Is there a gap in a qutrit chain with the move 01 ↔ 02 ↔ 22?

Each site of an infinite chain has the states |0⟩, |1⟩, |2⟩, and H = Σhᵢ, where hᵢ acts on 2 consecutive sites as P₁ + P₂, with orthogonal projectors on
P₁: 2|01⟩ − 3|02⟩ − |22⟩
P₂: |20⟩
Bound Δ, the infimum of the positive spectrum over all finite defects and domain walls between zero-energy states.

All bounds are rounded outwards (lower ones down, upper ones up). The percentage width comes from the printed bounds.

Up to period 3, the repeating patterns on which no term acts are 0, 1, 12 and 112.

Upper bounds. H maps a finite defect in such patterns only to other shapes and positions of it, and any positive level among these is at least Δ. A search of hundreds of defects for low levels gave these examples:
- …111 0 111…, …111 02 111… and …111 22 111… form a closed class, which stays in place. On it 14H = [[4,−6,−2], [−6,9,3], [−2,3,1]]. Here there are 2 zero modes, and the next level is 1.
- …111 01 000…, …111 02 000… and …111 22 000… form a closed class, which stays in place. On it 14H = [[4,−6,−2], [−6,23,3], [−2,3,15]]. Here the lowest level is (7 − √35)/7 ≤ 0.1549.
- …111 000 111… belongs to a closed class of 17 shapes, which stays in place. Here there are 2 zero modes, and the next level is at most 0.0124755.

On 3 sites, h₁+h₂ splits the strings on which it acts into connected classes:
001 002 012 022 201 202 222: [[4,−6,0,−2,0,0,0], [−6,9,0,3,0,0,0], [0,0,4,−6,0,0,−2], [−2,3,−6,10,0,0,3], [0,0,0,0,18,−6,−2], [0,0,0,0,−6,23,3], [0,0,−2,3,−2,3,2]]/14, characteristic polynomial x²(x − 1)(2744x⁴ − 10976x³ + 13776x² − 5600x + 173), eigenvalues 0 (×2), 0.0336, 0.786, 1, 1.21, …
010 020 220: [[4,−6,−2], [−6,23,3], [−2,3,15]]/14, characteristic polynomial (x − 1)(7x² − 14x + 2), eigenvalues (7 − √35)/7, 1, (7 + √35)/7
011 021 221 (and 1 more with this spectrum): [[4,−6,−2], [−6,9,3], [−2,3,1]]/14, eigenvalues 0 (×2), 1
120 (and 1 more with this spectrum): 1

Lower bounds. Let εₘ be the least nonzero level of m consecutive terms with open ends. Terms more than 1 apart commute, so their products are ≥ 0, and ‖h‖ ≤ 1. Squaring the block and adding its translates, as Knabe did, then gives Δ ≥ (mεₘ − 1)/(m − 1), which no length below makes positive. More flexibly, a semidefinite program makes Σᵢⱼhᵢhⱼ/(m − |i − j|) − γΣhᵢ/m + Y⊗1 − 1⊗Y ≥ 0 on the block, where Y acts on the excited states of m − 1 terms, within each class of strings that they connect. Over all translates Y cancels and only distant products are missing, so H² ≥ γH and Δ ≥ γ.
m | largest matrix | εₘ ≥ | in the class of | unknowns in Y | γ | seconds
2 | 7 | 0.0335 | 001 | 2 | fails (≈ −0.81) | 0.01
3 | 17 | 0.0124 | 0001 | 25 | fails (≈ −0.081) | 0.04
4 | 41 | 0.0124 | 00011 | 200 | 0.01233 | 0.2
5 | 99 | 0.0124 | 000110 | 1384 | 0.0124754 | 1
6 | 239 | 0.0124 | 0001100 | – | not run | 0.2

What mattered at m = 5. Each version of that inequality is limited by a worst block state (uncertified), whose products at distance 0, 1, … add up to about the best γ, in units of its energy. With Y = 0 it has 20, 30, 15, 20, 15% of its energy on successive terms (averaged over degenerate states), whereas Y forces equal shares.
version | % of its energy in the leading parts of h | products by distance | γ
Y = 0 | P₁: 50, P₂: 50 | 1.000, −1.208, ≈0, ≈0, ≈0 | none
no products beyond distance 1 | P₁: 50, P₂: 50 | 1.000, −1.271 | none
full | P₂: 60, P₁: 40 | 1.0000, −1.1810, 0.1935, ≈0, ≈0 | 0.0124754

So 0.0124754 ≤ Δ ≤ 0.0124755, a width of under 0.001% of the upper bound.